Two-mode Dicke model of 50 qubits with a direct dipole coupling

N = 50 qubits with Pauli matrices X, Y, Z couple to two untruncated modes through q = a + a†, q′ = b + b† and y = ΣXᵢ/√N. In units of a's quantum,
H = a†a + 4b†b + ΣZᵢ + 0.4qy + 0.3q′y + 0.25y².
Enclose the ground energy E over all spin sectors, and ⟨q²⟩.

Bounds and percentage ranges are rounded outwards (lower ends down, upper ends up). Gaps and percentage errors come from the printed numbers.

With |A|² = A†A, a†a = |a − a†|²/4 + q²/4 − 1/2, so the commuting coordinates x = (q, q′, y) have the potential xᵀKx/4, with K = [1, 0, 0.8; 0, 4, 0.6; 0.8, 0.6, 1]. The qubits' splitting is Δ = 2. If their total spin were an oscillator (Holstein–Primakoff), the squared frequencies would be the eigenvalues of diag(1, 4, 2)(K + diag(0, 0, 2)), so z³ − 23z² + 113.84z − 72.64 = 0 and z ≈ 0.747, 5.97, 16.3. The unrounded roots estimate E as (Σ√z − 7)/2 − 50 ≈ −49.828497. A product state with ⟨X⟩ = 0, and each mode in its best Gaussian state, gives E ≤ −49.750000. Ritz's method on 19065 permutation-symmetric states about it gives E ≤ −49.828373, a gain of C ≈ 0.0784.

From below, subtract |A|²/4 for one operator A on each mode and each qubit, as if the ground state were a Gaussian in x.
For a: A = (a − a†) + 0.94q − 0.009q′ + 0.24y. Its commutator leaves (0.94 − 1)/2 = −0.03.
For b: A = 2(b − b†) − 0.018q + 1.995q′ + 0.188y. Its commutator leaves (3.99 − 4)/2 = −0.005.
For a qubit: A = −icY + 1.409(X − y/√50) + (0.34q + 0.133q′ + 1.7y)/√50. Its own X has the weight 1.409 + (1.7 − 1.409)/50 = 1.41482, so c = 2/1.41482 ≈ 1.41360738 makes the commutator supply Z. In the sum over the group, Σ(X − y/√N)² = N − y² and its cross terms cancel, so the group costs 50(c² + 1.409²)/4 ≤ 49.794586.
Let W's rows be the linear forms in x that end each A. What is left of K is
K + diag(0, 0, 1.409²) − WᵀW = [0.000476, −0.00085, −0.000216; −0.00085, 0.002205, 0.001; −0.000216, 0.001, 0.002337].
That is positive semidefinite, with the nonzero pivots 4.8e-4, 6.9e-4, 0.0017, so E ≥ −0.03 − 0.005 − 49.794586 = −49.829586.

With more digits, and with parts of W left out:
restriction | lower bound | gap/C | time
no x in the modes' A (adiabatic) | −52.275 | 31 | 10 ms
W diagonal | −50.519 | 8.8 | 10 ms
no q or q′ in the qubits' A | −49.935 | 1.4 | 20 ms
no y in the modes' A | −49.864 | 0.45 | 10 ms
no restriction | −49.828412 | 5.0e-4 | 20 ms
The oscillator estimate is too low by 0.10% to 0.16% of C.

Re-optimized squares give H + 0.01q² ≥ −49.817337 and H − 0.01q² ≥ −49.839774. Subtracting E ≤ −49.828373 and dividing shows 1.1036 ≤ ⟨q²⟩ ≤ 1.1401 in the ground state, where a's vacuum has 1.

With one thing changed, and C taken afresh in each row:
change | product state's energy (⟨X⟩ = 0) | oscillator estimate | E | gap/C
mode–qubit couplings × 0.25 | −49.750000 | −49.778348 | [−49.778038, −49.778026] | 4.3e-4
× 0.5 | −49.750000 | −49.787795 | [−49.787528, −49.787512] | 4.3e-4
× 0.75 | −49.750000 | −49.804148 | [−49.803954, −49.803931] | 4.3e-4
× 1.5 | −49.75000 | −49.91137 | [−49.91166, −49.91146] | 0.0012
× 2 | −49.7500 | −50.1396 | [−50.1367, −50.1280] | 0.023
each N × 4 | −199.750000 | −199.828497 | [−199.828486, −199.828466] | 2.5e-4
each N × 20 | −999.7500000 | −999.8284969 | [−999.8284947, −999.8284907] | 5.1e-5